Confining the equilibrium size of ¹Σ⁺ in two electrons on charges 1, 1, 1 and 1/2 (line)

Two electrons move in the continuum around fixed point charges: X(1), X(2), X(3) and X(4) lie on a line in that order, with spacing R. In atomic units Ĥ = h₁ + h₂ + 1/r₁₂ + C/R, with h = −∇²/2 − 1/r_X(1) − 1/r_X(2) − 1/r_X(3) − (1/2)/r_X(4). Here C/R is the centres' exact repulsion, so C is (1/2)/1 + 2·1/1 + (1/2)/2 + 1/2 + (1/2)/3 ≈ 3.417. The point group is C∞v, of whose rotations about the z axis only multiples of 45° are used to sort the states. E(R) is the lowest level in ¹Σ⁺ (totally symmetric). Where is its minimum, with the shape held fixed?

Bounds are rounded outwards (lower ones down, upper ones up), C is rounded down in the bound for small R, and each chord's constant term comes from its rounded slope. Gaps and percentages come from the printed numbers, and the gaps are rounded up.

At each size, h is replaced by certified lower bounds on its levels, and 1/r₁₂ by the smaller (Q r₁₂ Q)⁻¹ on a set Q of orbital pairs. That is Bazley's lower bound on E, and it also gives a ρ below the next level. A normalized ψ of K correlated Gaussians gives the upper bound λ, with residual r = (Ĥ − λ)ψ. For a shift c that makes Ĥ + c positive, (Ĥ − E)(Ĥ − ρ)/(Ĥ + c) ≥ 0. This weighted form of Temple's inequality puts E within the gap μ(ρ + c)/(ρ − λ) of λ, for a certified μ ≥ ⟨r|(Ĥ + c)⁻¹|r⟩, rounded up far enough to cover the rounding of λ. An uncertified scan with a small basis locates the well and guides the choice of sizes. At R = 1.97, where ρ = −0.777 and c = 3.366:

K | λ | weighted gap
8 | −1.061 | 0.0507·2.589/0.284 ≤ 0.463
16 | −1.079 | 0.0158·2.589/0.302 ≤ 0.136
32 | −1.0857 | 0.00422·2.589/0.3087 ≤ 0.0354
64 | −1.08725 | 0.000626·2.589/0.31025 ≤ 0.00523
128 | −1.087470 | 7.47×10⁻⁵·2.589/0.310470 ≤ 0.000623
256 | −1.0874955 | 6.30×10⁻⁶·2.589/0.3104955 ≤ 0.0000526

The well's lowest upper bound is U = −1.0874955, at R = 1.97. Other sizes, each with its own c, can do with fewer Gaussians where they lie well above that:

R | Bazley | ρ | K | λ | weighted gap | best lower bound L | seconds
0.6 | 0.1466 | 1.457 | 8 | 0.212 | 0.0498·5.963/1.245 ≤ 0.239 | 0.1466 | 6.8
1.3 | −1.0269 | −0.468 | 64 | −0.99955 | 0.000553·3.204/0.53155 ≤ 0.00334 | −1.00289 | 9.1
1.75 | −1.0977 | −0.710 | 128 | −1.081680 | 7.08×10⁻⁵·2.838/0.371680 ≤ 0.000541 | −1.082221 | 15
1.9 | −1.1011 | −0.754 | 256 | −1.0869247 | 7.05×10⁻⁶·2.748/0.3329247 ≤ 0.0000582 | −1.0869829 | 38
1.945 | −1.1022 | −0.771 | 256 | −1.0874039 | 6.51×10⁻⁶·2.573/0.3164039 ≤ 0.0000530 | −1.0874569 | 37
1.97 | −1.1020 | −0.777 | 256 | −1.0874955 | 6.30×10⁻⁶·2.589/0.3104955 ≤ 0.0000526 | −1.0875481 | 44
2.012 | −1.1014 | −0.785 | 256 | −1.0873972 | 6.58×10⁻⁶·2.617/0.3023972 ≤ 0.0000570 | −1.0874542 | 38
2.06 | −1.1003 | −0.795 | 256 | −1.0869387 | 7.05×10⁻⁶·2.647/0.2919387 ≤ 0.0000640 | −1.0870027 | 35
2.21 | −1.0956 | −0.819 | 256 | −1.0836211 | 7.31×10⁻⁶·2.535/0.2646211 ≤ 0.0000701 | −1.0836912 | 32
2.7 | −1.0709 | −0.871 | 128 | −1.06261 | 8.38×10⁻⁵·2.564/0.19161 ≤ 0.00113 | −1.06374 | 14
4 | −1.0119 | −0.924 | 32 | −1.0065 | 0.00373·2.502/0.0825 ≤ 0.1132 | −1.0119 | 6.0
6.8 | −0.9814 | −0.966 | 8 | −0.9731 | 0.00670·2.752/0.0071 ≤ 2.5970 | −0.9814 | 18
12 | −0.9865 | −0.981 | 8 | −0.9829 | 0.00633·2.935/0.0019 ≤ 9.7782 | −0.9865 | 18
20 | −0.9919 | −0.989 | 8 | −0.9884 | no bound | −0.9919 | 14
34 | −0.9952 | −0.994 | 8 | −0.9918 | no bound | −0.9952 | 15
58 | −0.9974 | −0.997 | 8 | −0.9938 | no bound | −0.9974 | 14

Scaling lengths by R turns R²Ĥ into a kinetic energy plus R times a fixed potential, so R²E is concave and lies above its chords. Between sizes a and b, R²(E − U) is therefore at least its own chord less |U|(R − a)(b − R). Give each size with L > U the reach w = R√((L − U)/|U|), rounded down. By Cauchy–Schwarz, E stays above U between two sizes whose reaches add up to more than the step between them:

R | L − U | w | w + next w, against the step
0.6 | 1.2340955 | 0.639 | 1.001 > 0.7
1.3 | 0.0846055 | 0.362 | 0.483 > 0.45
1.75 | 0.0052745 | 0.121 | 0.1622 > 0.15
1.9 | 0.0005126 | 0.0412 | 0.0527 > 0.045
1.945 | 0.0000386 | 0.0115 | —
1.97 | −0.0000526 | no reach | —
2.012 | 0.0000413 | 0.0123 | 0.0561 > 0.048
2.06 | 0.0004928 | 0.0438 | 0.1738 > 0.15
2.21 | 0.0038043 | 0.13 | 0.529 > 0.49
2.7 | 0.0237555 | 0.399 | 1.449 > 1.3
4 | 0.0755955 | 1.05 | 3.17 > 2.8
6.8 | 0.1060955 | 2.12 | 5.77 > 5.2
12 | 0.1009955 | 3.65 | 9.57 > 8
20 | 0.0955955 | 5.92 | 15.82 > 14
34 | 0.0922955 | 9.9 | 26.5 > 24
58 | 0.0900955 | 16.6 | —

For small R, uniting the centres and dropping the electrons' repulsion (1s², charge 7/2) gives E ≥ −12.25 + 3.4166/R, which is at least −0.87 up to R = 0.3. Its reach there is 0.134, and 0.773 > 0.3 joins it to R = 0.6. For large R, the lowest level of h is above −0.5390 at R = 58 and never falls on stretching (Lieb and Simon), so from there on E ≥ −1.0780 > U. Over all R, then, E is lowest between R = 1.945 and 2.012 (±1.7%). The chords there, rounded down to R²E ≥ 4.1942906 − 4.2715513R and 4.2928197 − 4.3215661R, keep E above −1.087559 and −1.087627, so that minimum is in [−1.087627, −1.0874955]. E is at least −0.9814 at R = 6.8 and down to −0.9938 or less at 58, so a barrier separates the well from the latter size. Scaling a trial function of kinetic energy T from its own size a gives E(R) ≤ T(a/R)² + (λ − T)(a/R). That is weakest between R = 6.8 and 12, where T = 0.9933 and 0.9965, and keeps E below −0.902 all the way. So the barrier is between 0.1060955 and 0.185627 high. The minimum is between 0.0874955 and 0.087627 below separated centres with one 1s electron on a charge 1 and one 1s electron on another charge 1 (−1/2 − 1/2 = −1), a depth known to ±0.075%. Other ways of breaking up, or of changing shape, may lie lower. Bazley's bounds alone first exceed U at R = 1.3 and 2.7, going outwards.